Band bottom of a tetragonal array of quantum dots with space group P4/mnc

A particle in the infinite continuum has H = −∇²/(4π²) + V. The cell is spanned by perpendicular vectors of lengths 1, 1 and 0.8. With centres in fractional coordinates, V = −6 in cubes of side 0.22 (parallel to the axes) centred at (0.1, 0.7, 1/2), (0.2, 0.6, 0), (0.3, 0.1, 1/2), (0.4, 0.2, 0), (0.6, 0.8, 0), (0.7, 0.9, 1/2), (0.8, 0.4, 0) and (0.9, 0.3, 1/2); and V = 0 elsewhere. Bound its least energy E₀.

Bounds are rounded outwards (lower ones down, upper ones up), and each term in a sum's upper bound is rounded up. Percentage widths come from the printed numbers.

The cubes fill f = 8×0.22³/0.8 ≈ 0.10648 of the cell. So ⟨V⟩ ≈ −0.6389, its variance is σ² ≈ 3.425, and −6 ≤ E₀ ≤ −0.638. Wave vectors are listed in the reciprocal basis, so exp(2πi G·r) is periodic for integers G = (h, j, l), and |G|² = h² + j² + 1.5625l². The ground state is periodic, and every wave but the constant has kinetic energy t = |G|² ≥ 1. Temple's bound fails, since 1 − 6 doesn't exceed ⟨V⟩. Capping all those t at 1 lowers H to 1 + V minus the projector on the constant. So E is a lower bound if 1 + V − E is positive, with harmonic mean at least 1. At E = −5.125 that mean is 1/(0.10648/0.125 + 0.89352/6.125) ≈ 1.0023.

The Fourier coefficients are V(G) = V f F S, where F is the product of sin x/x at x = π × side × each Cartesian component of G, and S is the mean of exp(−2πi G·r) over the centres. Let w sum |V(G)|² over a set of equivalent G, so that by Parseval the w total σ². Among the first shells, it vanishes for (1, 0, 0), (0, 0, 1), (1, 1, 1) and (2, 0, 1). Off the constant, H ≥ t − 6, so by the Schur complement any E below −5 with Σ w/(t − 6 − E) ≤ ⟨V⟩ − E is a lower bound. Try E = −5.001, with F and w calculated from unrounded values:

G | count | t | F | S | w | w/(t − 0.999) ≤
(1, 1, 0) | 4 | 2 | 0.851 | −0.25 | 0.0738 | 0.0738
(1, 0, 1) | 8 | 2.5625 | 0.812 | −0.25 | 0.1345 | 0.0861
(2, 0, 0) | 4 | 4 | 0.711 | −0.25 | 0.0515 | 0.0172
(2, 1, 0) | 8 | 5 | 0.655 | 0.625 | 0.5479 | 0.1370

The remaining 2.6173, or 76% of σ², has t ≥ 6.25 and adds at most 0.4985. The total, 0.8126, is under ⟨V⟩ − E ≥ 4.3621, so E₀ ≥ −5.001, which beats −5.125.

Now keep all waves below t = Λ, and write [g] for a function's matrix in them. Schur's bound subtracts ([V²] − [V]²)/(Λ − 6 − E) from [V]. Capping the kinetic energy at Λ replaces [V] by [1/(Λ + V − E)]⁻¹ − Λ + E, since a positive g is at least [1/g]⁻¹. Either way, E is a lower bound if t plus that matrix has no eigenvalue below E.

waves | Λ | Ritz (upper) | Schur | capped | width/(⟨V⟩ − E₀) | time
1 | 1 | −0.63 | −5.68 | −5.13 | 648% | 11 ms
19 | 3.56 | −0.71 | −3.98 | −3.22 | 362% | 18 ms
47 | 6.25 | −0.87 | −2.75 | −2.12 | 180% | 22 ms
153 | 13 | −1.27 | −1.66 | −1.54 | 39% | 56 ms
395 | 24.25 | −1.323 | −1.438 | −1.422 | 14% | 0.4 s
1011 | 45 | −1.333 | −1.381 | −1.378 | 6.5% | 2.7 s

So −1.378 ≤ E₀ ≤ −1.333. The table's percentages take ⟨V⟩ − E₀ as 0.6941. From 153 waves on, the width falls about as Λ^−1.4. The Ritz state has kinetic energy 1.0, and 39% of its weight in the cubes, which fill 11%.

Second-order perturbation theory has Σw/t ≈ 0.0369 + 0.0525 + 0.0129 + 0.1096, plus at most 0.4188. Its energy, in [−1.270, −0.850], is provably too high.

At other strengths:

V scaled by | ⟨V⟩ | capped, one wave | E₀ from 395 waves
−1 | 0.639 | 0.092 | [0.371, 0.393]
0.25 | −0.160 | −0.722 | [−0.1911, −0.1878]
1 | −0.639 | −5.125 | [−1.422, −1.323]
4 | −2.556 | −23.111 | [−15.8, −14.4]